Anticommutators of three-fermion operators for the Hubbard model on an infinite decorated chain of five sites per cell

The number of electrons is free. h is the hopping below for each spin, plus U(n↑ − ½)(n↓ − ½) on each site of one cell. H is the sum of h over all shifts of the site numbers by multiples of 5. Enclose the ground-state energy per cell, e₀, for
  (a) the hopping (−3c₁†c₂ − 3c₁†c₅ − c₁†c₇ − 2c₂†c₄ − 2c₃†c₄ − 3c₃†c₅ − c₅†c₈ + h.c.), with U = 8, 8, 8, 32, 8 site by site
  (b) the hopping (−c₁†c₂ − c₁†c₅ − c₁†c₇ − 4c₂†c₄ − 4c₃†c₄ − c₃†c₅ − c₅†c₈ + h.c.), with U = 8
  (c) the hopping (−4c₁†c₂ − c₁†c₅ − 2c₁†c₇ − c₂†c₄ − c₃†c₄ − 4c₃†c₅ − 2c₅†c₈ + h.c.), with U = 8, 8, 8, 24, 8 site by site
  (d) the hopping (−4c₁†c₂ − c₁†c₅ − 3c₁†c₇ − 3c₂†c₄ − 3c₃†c₄ − 4c₃†c₅ − 3c₅†c₈ + h.c.), with U = 8

Bounds are rounded outwards (lower ones down, upper ones up). Percentages come from the rounded numbers as printed.

(a) For the annihilator χ of one site and spin, let ζ = 2n − 1 for the opposite spin there. Let η be (U/8)ζχ plus each neighbour's annihilator times a share of that bond's hopping. Then η†η + ηη† is the number r², the sum of the squared coefficients. With A = rχ + η and B = rχ − η, A†A + BB† = 2r(r + K), where K is the site's shares of the bonds plus half its interaction. So K ≥ −r. Take, for one translate of each site,
  at c₁, η = ζc₁ − 2c₂ − (3/2)c₅ − (1/2)c₇, r² = 1 + 4 + 9/4 + 1/4 = 15/2
  at c₇, η = ζc₇ − (1/2)c₁ − c₆ − (1/2)c₉, r² = 1 + 1/4 + 1 + 1/4 = 5/2
  at c₈, η = ζc₈ − (1/2)c₅ − (1/2)c₉ − c₁₀, r² = 1 + 1/4 + 1/4 + 1 = 5/2
  at c₄, η = 4ζc₄ − (3/2)c₂ − (3/2)c₃, r² = 16 + 9/4 + 9/4 = 41/2
  at c₅, η = ζc₅ − (3/2)c₁ − 2c₃ − (1/2)c₈, r² = 1 + 9/4 + 4 + 1/4 = 15/2
Each bond's two shares add up to its hopping, so H is the sum of the K over sites and spins, and e₀ ≥ −2(√30/2 + √10/2 + √10/2 + √82/2 + √30/2) = −2√10 − 2√30 − √82 ≥ −26.3344.

For an upper bound, use a product of dimers, between which hopping has mean 0. A dimer with hopping t and repulsions U and U′ has the ground-state energy −√(4t² + (U + U′)²/16), and a lone electron has −U/4. Take the dimers 1–2 and 3–5 in every cell, and one electron on each remaining site. Then e₀ ≤ −√(36 + 16) − √(36 + 16) − 8 = −8 − 4√13 ≤ −22.4222.

Hence −26.3344 ≤ e₀ ≤ −22.4222, a gap of 61% of the trial energy's depth below the level of separate atoms (at −16).

(b) Take, for one translate of each site,
  at c₁, η = ζc₁ − (1/2)c₂ − (1/2)c₅ − (1/2)c₇, r² = 1 + 1/4 + 1/4 + 1/4 = 7/4
  at c₇, η = ζc₇ − (1/2)c₁ − (1/2)c₆ − c₉, r² = 1 + 1/4 + 1/4 + 1 = 5/2
  at c₈, η = ζc₈ − (1/2)c₅ − c₉ − (1/2)c₁₀, r² = 1 + 1/4 + 1 + 1/4 = 5/2
  at c₄, η = ζc₄ − 3c₂ − 3c₃, r² = 1 + 9 + 9 = 19
  at c₅, η = ζc₅ − (1/2)c₁ − (1/2)c₃ − (1/2)c₈, r² = 1 + 1/4 + 1/4 + 1/4 = 7/4
So e₀ ≥ −2(√7/2 + √10/2 + √10/2 + √19 + √7/2) = −2√7 − 2√10 − 2√19 ≥ −20.3339.

Take the dimers 1–2, 3–4, 5–8, 6–10 and 7–9, repeated every ten sites. Averaging over two cells, e₀ ≤ (−√(4 + 16) − √(64 + 16) − √(4 + 16) − √(4 + 16) − √(64 + 16))/2 = −7√5 ≤ −15.6524.

Hence −20.3339 ≤ e₀ ≤ −15.6524, a gap of 83% of the trial energy's depth below the level of separate atoms (at −10).

(c) Take, for one translate of each site,
  at c₁, η = ζc₁ − 2c₂ − (1/2)c₅ − c₇, r² = 1 + 4 + 1/4 + 1 = 25/4
  at c₇, η = ζc₇ − c₁ − 2c₆ − (1/2)c₉, r² = 1 + 1 + 4 + 1/4 = 25/4
  at c₈, η = ζc₈ − c₅ − (1/2)c₉ − 2c₁₀, r² = 1 + 1 + 1/4 + 4 = 25/4
  at c₄, η = 3ζc₄ − (1/2)c₂ − (1/2)c₃, r² = 9 + 1/4 + 1/4 = 19/2
  at c₅, η = ζc₅ − (1/2)c₁ − 2c₃ − c₈, r² = 1 + 1/4 + 4 + 1 = 25/4
So e₀ ≥ −2(5/2 + 5/2 + 5/2 + √38/2 + 5/2) = −20 − √38 ≥ −26.1645.

Take the dimers 1–2 and 3–5 in every cell, and one electron on each remaining site. Then e₀ ≤ −√(64 + 16) − √(64 + 16) − 6 = −6 − 8√5 ≤ −23.8885.

Hence −26.1645 ≤ e₀ ≤ −23.8885, a gap of 23% of the trial energy's depth below the level of separate atoms (at −14).

(d) Take, for one translate of each site,
  at c₁, η = ζc₁ − (3/2)c₂ − (1/2)c₅ − c₇, r² = 1 + 9/4 + 1/4 + 1 = 9/2
  at c₇, η = ζc₇ − 2c₁ − (5/2)c₆ − 2c₉, r² = 1 + 4 + 25/4 + 4 = 61/4
  at c₈, η = ζc₈ − 2c₅ − 2c₉ − (5/2)c₁₀, r² = 1 + 4 + 4 + 25/4 = 61/4
  at c₄, η = ζc₄ − c₂ − c₃, r² = 1 + 1 + 1 = 3
  at c₅, η = ζc₅ − (1/2)c₁ − (3/2)c₃ − c₈, r² = 1 + 1/4 + 9/4 + 1 = 9/2
So e₀ ≥ −2(3√2/2 + √61/2 + √61/2 + √3 + 3√2/2) = −6√2 − 2√3 − 2√61 ≥ −27.5699.

Take the dimers 1–2 and 3–5 in every cell, and one electron on each remaining site. Then e₀ ≤ −√(64 + 16) − √(64 + 16) − 2 = −2 − 8√5 ≤ −19.8885.

Hence −27.5699 ≤ e₀ ≤ −19.8885, a gap of 78% of the trial energy's depth below the level of separate atoms (at −10).